Nucleation of superconductivity in a film in a stepped magnetic field

The linearized Ginzburg–Landau operator H = −∂²/∂x² + (−i∂/∂y − A(x))² acts in the continuum strip, with ∂ψ/∂x = 0 at x = 0 and ∂ψ/∂x = 0 at x = 3.5. The field B = A′ is 1 for 0 < x < 1.5 and 0 for 1.5 < x < 3.5, and A(0) = 0. Enclose E, the bottom of the spectrum.

Bounds are rounded outwards (lower ones down, upper ones up), and the least values of G and the parabolas' minima are rounded down. Gaps come from the printed numbers.

Here A = x and 1.5 in turn. For ψ = e^(iky)f(x), the potential for f is (A − k)², with lowest level E(k).

From above, take f = 7 + 6x − x² on 0 < x < 3.5.
x | ∫f² | ∫f′² | ∫Af² | ∫A²f²
0 to 1.5 | 28653/160 | 63/2 | 103131/640 | 781803/4480
1.5 to 3.5 | 57143/120 | 14/3 | 57143/80 | 171429/160
The best k is ⟨A⟩ ≈ 1.33598, with energy 0.0552 + 1.9014 − 1.7848, so E ≤ 0.172.

At k = 1.4, for any continuous F, expanding ∫(f′ + Ff)² ≥ 0 bounds E(k) by the least of G = F′ − F² + (A − 1.4)².
x | F | G | least
0 to 0.25 | −1.12x | 0.84 − 2.8x − 0.2544x² | 0.124
0.25 to 0.5 | −0.15 − 0.52x | 1.4175 − 2.956x + 0.7296x² | 0.121
0.5 to 0.75 | −0.35 − 0.12x | 1.7175 − 2.884x + 0.9856x² | 0.108
0.75 to 1 | −0.53 + 0.12x | 1.7991 − 2.6728x + 0.9856x² | 0.111
1 to 1.25 | −0.61 + 0.2x | 1.7879 − 2.556x + 0.96x² | 0.092
1.25 to 1.5 | −0.66 + 0.24x | 1.7644 − 2.4832x + 0.9424x² | 0.128
1.5 to 1.75 | −0.6 + 0.2x | −0.15 + 0.24x − 0.04x² | 0.120
1.75 to 2 | −0.53 + 0.16x | −0.1109 + 0.1696x − 0.0256x² | 0.107
2 to 2.25 | −0.53 + 0.16x | −0.1109 + 0.1696x − 0.0256x² | 0.125
2.25 to 2.5 | −0.44 + 0.12x | −0.0636 + 0.1056x − 0.0144x² | 0.101
2.5 to 2.75 | −0.44 + 0.12x | −0.0636 + 0.1056x − 0.0144x² | 0.110
2.75 to 3 | −0.44 + 0.12x | −0.0636 + 0.1056x − 0.0144x² | 0.117
3 to 3.25 | −0.44 + 0.12x | −0.0636 + 0.1056x − 0.0144x² | 0.123
3.25 to 3.5 | −0.44 + 0.12x | −0.0636 + 0.1056x − 0.0144x² | 0.127
The boundary terms have the right sign, as F(0) = 0 ≥ 0 and F(3.5) = −0.02 ≤ 0, so E(1.4) ≥ 0.092, against an uncertified estimate of 0.156.

A ranges from 0 to 1.5, and beyond those k the potential only rises. In between, E(k) − k² is a minimum of functions linear in k, so it's concave and lies above its chords. Fine step potentials bound E(k) at each node:
k | E(k) ≥ | parabola below E back to the last node (rounded) | its minimum
0 | 0.946 | – | –
1 | 0.245 | k² − 1.7010k + 0.9460 | 0.222 at 0.85
1.3 | 0.159 | k² − 2.5867k + 1.8317 | 0.158 at 1.29
1.38 | 0.155 | k² − 2.7300k + 2.0180 | 0.154 at 1.365
1.5 | 0.166 | k² − 2.7883k + 2.0985 | 0.154 at 1.39
The weakest stretch, 1.3 to 1.38, gives E ≥ 0.154.

Finite elements at k = 1.379 give E ≤ 0.155355. Adding nodes where the bound is weakest, with each E(k) bounded to five places:
nodes | weakest k | lower | gap/max abs(B) | seconds
2 | 1.01 | −0.08 | 0.24 | 0.07
4 | 1.38 | 0.1529 | 0.0025 | 0.1
7 | 1.38 | 0.155327 | 2.8e-5 | 0.2
With 7 nodes, the parabolas stay above the unrounded upper bound outside [1.36, 1.4], so any minimizing k lies there.

At k = 1.379, ⟨x⟩ ≈ 2.25, ⟨(A − k)²⟩ ≈ 0.0910 and E″ ≈ 1.5, and the regions hold 0.2097 and 0.7903 of the state (uncertified).